Bottom of the lowest band, from local energies, in a tetragonal lattice with space group P4mm

A particle in the infinite continuum has H = −∇² + V, where

V = −0.1 C₁ − 0.1 C₂ + 0.05 C₃
C₁ = cos z
C₂ = sin z
C₃ = cos x cos z + cos y cos z

The coordinates are the phases bᵢ·r of the cell's reciprocal basis, so ∇² = ∂x² + ∂y² + 0.75∂z², with energies in units of ħ²b₁²/2m. Reciprocal vectors G = (h, j, l) have integer entries, and |G|² = h² + j² + 0.75l². Bound the least energy E₀, which is measured from V's mean.

Bounds are rounded outwards (lower ones down, upper ones up). Percentages come from the printed numbers.

Term by term V ≥ −(0.1×1 + 0.1×1 + 0.05×2) = −0.3, and subdividing the cell proves V ≥ v = −0.224. To improve on E₀ ≥ −0.224, write H = (∇ + ∇S)†·(∇ + ∇S) + ε, with S real and periodic. Here ε = V + ∇²S − |∇S|² is the local energy of exp(−S). The first term is nonnegative and annihilates exp(−S), so min ε ≤ E₀ ≤ max ε (Barta).

Build S from C₁, C₂ and C₃. Each symmetrized wave C below has −∇²C = tC, so its coefficient in ∇Cᵢ·∇Cⱼ is that in CᵢCⱼ times (tᵢ + tⱼ − t)/2.

wave | t | size at most
C₁ | 0.75 | 1
C₂ | 0.75 | 1
C₃ | 1.75 | 2
C₄ = cos x + cos y | 1 | 2
C₅ = cos x cos y | 2 | 1
C₆ = cos 2z | 3 | 1
C₇ = sin 2z | 3 | 1
C₈ = cos 2x + cos 2y | 4 | 2
C₉ = cos x cos 2z + cos y cos 2z | 4 | 2
C₁₀ = cos x sin 2z + cos y sin 2z | 4 | 2
C₁₁ = cos x cos y cos 2z | 5 | 1
C₁₂ = cos 2x cos 2z + cos 2y cos 2z | 7 | 2

C₁² = 1/2 + (1/2) C₆, so |∇C₁|² = 3/8 − (3/8) C₆
C₁C₂ = (1/2) C₇, so ∇C₁·∇C₂ = −(3/8) C₇
C₁C₃ = (1/2) C₄ + (1/2) C₉, so ∇C₁·∇C₃ = (3/8) C₄ − (3/8) C₉
C₂² = 1/2 − (1/2) C₆, so |∇C₂|² = 3/8 + (3/8) C₆
C₂C₃ = (1/2) C₁₀, so ∇C₂·∇C₃ = −(3/8) C₁₀
C₃² = 1/2 + C₅ + (1/2) C₆ + (1/4) C₈ + C₁₁ + (1/4) C₁₂, so |∇C₃|² = 7/8 + (3/4) C₅ + (1/8) C₆ − (1/16) C₈ − (3/4) C₁₁ − (7/16) C₁₂

For S = s₁C₁ + s₂C₂ + s₃C₃, ε has mean −0.375 s₁² − 0.375 s₂² − 0.875 s₃², and its terms include C₁ times −0.1 − 0.75 s₁, C₂ times −0.1 − 0.75 s₂ and C₃ times 0.05 − 1.75 s₃.

The coefficients −2/15, −2/15 and 1/35 would make ∇²S cancel V. Tuned for a term-by-term estimate, S = −0.13 C₁ − 0.13 C₂ + 0.028 C₃ gives
ε = −0.013361 − 0.0025 C₁ − 0.0025 C₂ + 0.001 C₃ + 0.00273 C₄ − 0.000588 C₅ − 0.000098 C₆ + 0.012675 C₇ + 0.000049 C₈ − 0.00273 C₉ − 0.00273 C₁₀ + 0.000588 C₁₁ + 0.000343 C₁₂.
The waves add up to at most 0.03812 in size, so E₀ ≥ −0.0515.

Tuned for the true minimum, S = −0.11 C₁ − 0.12 C₂ + 0.03 C₃ gives
ε = −0.010725 − 0.0175 C₁ − 0.01 C₂ − 0.0025 C₃ + 0.002475 C₄ − 0.000675 C₅ − 0.000975 C₆ + 0.0099 C₇ + 0.00005625 C₈ − 0.002475 C₉ − 0.0027 C₁₀ + 0.000675 C₁₁ + 0.00039375 C₁₂.
At (0, 0, 0), ε ≈ −0.0333, and subdivision proves −0.0354 ≤ ε ≤ 0.022 everywhere.

Since min ε is concave in S, it can be maximized numerically, and then proved by subdivision. The listed waves join S in order of their terms' sizes in the last ε above. The shortfall is measured from the upper end of −0.0138566 ≤ E₀ ≤ −0.0138565, which Ritz's method and a Schur complement give in 802 fully symmetric functions (the ground state is positive, so it has that symmetry).

waves in S | rounded coefficients of C₁, C₂, C₃ | E₀ ≥ | relative shortfall | time
C₁, C₂ and C₃ | −0.11, −0.12, 0.030 | −0.0344 | 148% | 46 ms
+ C₇, C₁₀ | −0.12, −0.13, 0.030 | −0.0255 | 84% | 54 ms
+ C₄, C₆, C₉ | −0.13, −0.13, 0.028 | −0.0160 | 15% | 0.1 s
+ C₅, C₈, C₁₁, C₁₂ | −0.13, −0.13, 0.028 | −0.0152 | 9.7% | 0.5 s
+ 12 more from the previous row's ε | −0.13, −0.13, 0.028 | −0.01403 | 1.3% | 0.7 s
+ 24 more from the previous row's ε | −0.13, −0.13, 0.028 | −0.013935 | 0.57% | 1.2 s

Add one wave to C₁, C₂ and C₃ and optimize again, for six of the nine others. C₄ with a rounded coefficient of 0.0049 gives E₀ ≥ −0.0262 (removing 40% of the shortfall), C₇ with 0.0050 gives −0.0261 (40%), C₉ with −0.00065 gives −0.0332 (5.8%) and C₁₀ with −0.0015 gives −0.0276 (33%). C₆ and C₁₂ each remove little or nothing.

Second-order perturbation theory gives −0.1²×(1/2)/0.75 − 0.1²×(1/2)/0.75 − 0.05²×(1/2)/1.75 ≈ −0.01405, which is provably too low, by about 1.4% of |E₀|.